Testing eight moments of four fermion modes

The c are fermion operators, and n = c†c. Does any state have these means?
  (a) ⟨n₂⟩ = 0.64, ⟨n₄⟩ = 0.32, ⟨n₁n₄⟩ = 0.16, ⟨n₂n₄⟩ = 0.2, ⟨n₃n₄⟩ = 0.16, ⟨n₂c†₁c₄⟩ = 0, ⟨n₂c†₃c₄⟩ = −0.2, ⟨n₄c†₁c₃⟩ = −0.16
  (b) ⟨n₂⟩ = 0.7, ⟨n₄⟩ = 0.32, ⟨n₁n₄⟩ = 0, ⟨n₂n₄⟩ = 0.16, ⟨n₃n₄⟩ = 0.16, ⟨n₂c†₁c₄⟩ = 0.42, ⟨n₂c†₃c₄⟩ = 0.2, ⟨n₄c†₁c₃⟩ = 0.1
  (c) ⟨n₂⟩ = 0.9, ⟨n₄⟩ = 0.4, ⟨n₁n₄⟩ = 0, ⟨n₂n₄⟩ = 0.4, ⟨n₃n₄⟩ = 0, ⟨n₂c†₁c₄⟩ = −0.2, ⟨n₂c†₃c₄⟩ = 0.4, ⟨n₄c†₁c₃⟩ = −0.1
  (d) ⟨n₂⟩ = 0.7, ⟨n₄⟩ = 0.5, ⟨n₁n₄⟩ = 0.2, ⟨n₂n₄⟩ = 0, ⟨n₃n₄⟩ = 0, ⟨n₂c†₁c₄⟩ = 0.2, ⟨n₂c†₃c₄⟩ = −0.2, ⟨n₄c†₁c₃⟩ = −0.3

(a) For A = x₁·c†₁c₄ + x₂·n₂ + x₃·c†₃c₄ + x₄·n₄ with real x, every state has ⟨A†A⟩ = xᵀMx ≥ 0 (the G condition). Here Mᵢⱼ is the real part of ⟨Oᵢ†Oⱼ⟩, for the operators O in A. The given means are real, so the adjoint of each operator has the same mean:
  M₁₁ = ⟨n₄⟩ − ⟨n₁n₄⟩; M₁₂ = ⟨n₂c†₁c₄⟩; M₁₃ = −⟨n₄c†₁c₃⟩; M₁₄ = 0
  M₂₂ = ⟨n₂⟩; M₂₃ = ⟨n₂c†₃c₄⟩; M₂₄ = ⟨n₂n₄⟩
  M₃₃ = ⟨n₄⟩ − ⟨n₃n₄⟩; M₃₄ = 0
  M₄₄ = ⟨n₄⟩
With the given numbers, M = [[0.16, 0, 0.16, 0], [0, 0.64, −0.2, 0.2], [0.16, −0.2, 0.16, 0], [0, 0.2, 0, 0.32]]. No principal 2 × 2 minor is negative. Completing squares,
  25xᵀMx = 4(x₁ + x₃)² + (1/8)(5x₂ + 8x₄)² + (1/824)(103x₂ − 40x₃)² − (200/103)x₃².

The squared forms are independent, so a negative coefficient makes xᵀMx negative for some x, and no state has these means. For example, A = −n₂ + 2c†₁c₄ − 2c†₃c₄ demands ⟨n₂⟩ + 8⟨n₄⟩ − 4⟨n₁n₄⟩ − 4⟨n₃n₄⟩ − 4⟨n₂c†₁c₄⟩ + 4⟨n₂c†₃c₄⟩ + 8⟨n₄c†₁c₃⟩ ≥ 0, but 0.64 + 8·0.32 − 4·0.16 − 4·0.16 + 4·(−0.2) + 8·(−0.16) = −0.16.

(b) With the given numbers, M = [[0.32, 0.42, −0.1, 0], [0.42, 0.7, 0.2, 0.16], [−0.1, 0.2, 0.16, 0], [0, 0.16, 0, 0.32]]. Completing squares,
  50xᵀMx = 4(x₂ + 2x₄)² + (1/8)(−5x₁ + 10x₂ + 8x₃)² + (1/296)(109x₁ + 74x₂)² − (4035/148)x₁².

No state has these means: A = −n₂ + c†₁c₄ + c†₃c₄ demands ⟨n₂⟩ + 2⟨n₄⟩ − ⟨n₁n₄⟩ − ⟨n₃n₄⟩ − 2⟨n₂c†₁c₄⟩ − 2⟨n₂c†₃c₄⟩ − 2⟨n₄c†₁c₃⟩ ≥ 0, but 0.7 + 2·0.32 − 0.16 − 2·0.42 − 2·0.2 − 2·0.1 = −0.26.

(c) With the given numbers, M = [[0.4, −0.2, 0.1, 0], [−0.2, 0.9, 0.4, 0.4], [0.1, 0.4, 0.4, 0], [0, 0.4, 0, 0.4]]. Completing squares,
  10xᵀMx = 4(x₂ + x₄)² + (1/4)(4x₁ − 2x₂ + x₃)² + (3/20)(6x₂ + 5x₃)² − (7/5)x₂².

No state has these means: A = n₂ − n₄ + c†₁c₄ − c†₃c₄ demands ⟨n₂⟩ + 3⟨n₄⟩ − ⟨n₁n₄⟩ − 2⟨n₂n₄⟩ − ⟨n₃n₄⟩ + 2⟨n₂c†₁c₄⟩ − 2⟨n₂c†₃c₄⟩ + 2⟨n₄c†₁c₃⟩ ≥ 0, but 0.9 + 3·0.4 − 2·0.4 + 2·(−0.2) − 2·0.4 + 2·(−0.1) = −0.1.

(d) With the given numbers, M = [[0.3, 0.2, 0.3, 0], [0.2, 0.7, −0.2, 0], [0.3, −0.2, 0.5, 0], [0, 0, 0, 0.5]]. Completing squares,
  10xᵀMx = 5x₄² + (1/3)(3x₁ + 2x₂ + 3x₃)² + 2(−2x₂ + x₃)² − (7/3)x₂².

No state has these means: A = −n₂ + 2c†₁c₄ − 2c†₃c₄ demands ⟨n₂⟩ + 8⟨n₄⟩ − 4⟨n₁n₄⟩ − 4⟨n₃n₄⟩ − 4⟨n₂c†₁c₄⟩ + 4⟨n₂c†₃c₄⟩ + 8⟨n₄c†₁c₃⟩ ≥ 0, but 0.7 + 8·0.5 − 4·0.2 − 4·0.2 + 4·(−0.2) + 8·(−0.3) = −0.1.